Particular solutions in a convex pentagon

The vertices are A(0, 0), B(3, 0), C(3, 1), D(1, 2) and E(0, 1), anticlockwise. Enclose the lowest eigenvalues of the continuum −∇² with hard walls.

Bounds are rounded outwards (lower ones down, upper ones up), and the relative error ε is rounded up.

In polar coordinates about a corner, with θ = 0 on the next side and continuous across the polygon, write [ν] = J_ν(2.23r) sin νθ. If ν is a multiple of 180°/angle, this vanishes on both adjacent sides. The sum u of the terms below solves −∇²u = 2.23²u exactly, and is fitted to be small on the walls. Every fit starts from an accurate finite-element estimate of the level.

corner | angle | terms | r, θ at (1.4, 0.8) | value there
A | 90° | −2.71[2] + 0.91[4] | 1.612, 29.7° | −0.8656
B | 90° | −1.52[2] + 4.13[4] | 1.789, 63.4° | −1.5542
C | 116.57° | 1.02[1.544] + 4.05[3.088] + 2.49[4.633] | 1.612, 33.7° | 1.9115
D | 108.43° | 0.71[1.660] + 2.78[3.320] | 1.265, 63.4° | 0.0465
E | 135° | 1.39[4/3] − 2.03[8/3] − 5.18[4] | 1.414, 81.9° | 1.4664

side | u at its midpoint, corner by corner | proved bound on its size along the side
AB | −0.4294 − 0.2969 + 0.7283 = 0.0020 | 0.0080
BC | 0.3932 − 0.5497 + 0.1609 = 0.0044 | 0.0048
CD | 0.5550 + 0.3294 − 0.8882 = −0.0038 | 0.011
DE | −0.9224 − 0.5290 + 1.4498 = −0.0016 | 0.011
EA | −0.3831 − 0.3455 + 0.7252 = −0.0034 | 0.0034

On the disc of radius 0.8 about (1.4, 0.8), the angular mean of u is 1.005 J₀(2.23r), whose square integrates to 1.005²π×0.8²(J₀² + J₁²), with J₀ = 0.349 and J₁ = 0.581 at the rim. So ‖u‖ ≥ 0.965. Then ε = (wall maximum)√area/‖u‖ ≤ 0.011√4.5/0.965 ≤ 0.025, and Moler–Payne puts a level between 2.23²/(1 ± ε), in [4.85, 5.11]. It is λ₁, since finite elements prove λ₂ ≥ 9.19. Longer sums, with the wavenumber refitted, give:

terms | relative error ε | lower | upper | time
16 | 0.0091 | 4.927 | 5.018 | 0.2 s
24 | 0.00019 | 4.9714 | 4.9734 | 0.2 s
32 | 2.9×10⁻⁵ | 4.97225 | 4.97255 | 0.3 s
40 | 1.2×10⁻⁶ | 4.972394 | 4.972407 | 0.4 s
48 | 2.9×10⁻⁷ | 4.9723989 | 4.9724019 | 0.5 s

With one corner left out and all 32 terms placed at the others, ε is 0.014 without E (ν = 4/3), 0.0056 without D (ν = 1.660), 0.0047 without C (ν = 1.544), 2.0×10⁻⁵ without B (ν = 2) and 1.6×10⁻⁵ without A (ν = 2).

Higher levels are enclosed in the same way, and numbered by finite-element bounds on their neighbours.

level | the one before ≤ | the next ≥ | ε, 48 terms | enclosure
2 | 4.98 | 13.9 | 1.2×10⁻⁶ | 9.261482 to 9.261505
3 | 9.27 | 15.8 | 3.4×10⁻⁶ | 14.064668 to 14.064765
4 | 14.1 | 20.8 | 1.1×10⁻⁶ | 16.073257 to 16.073294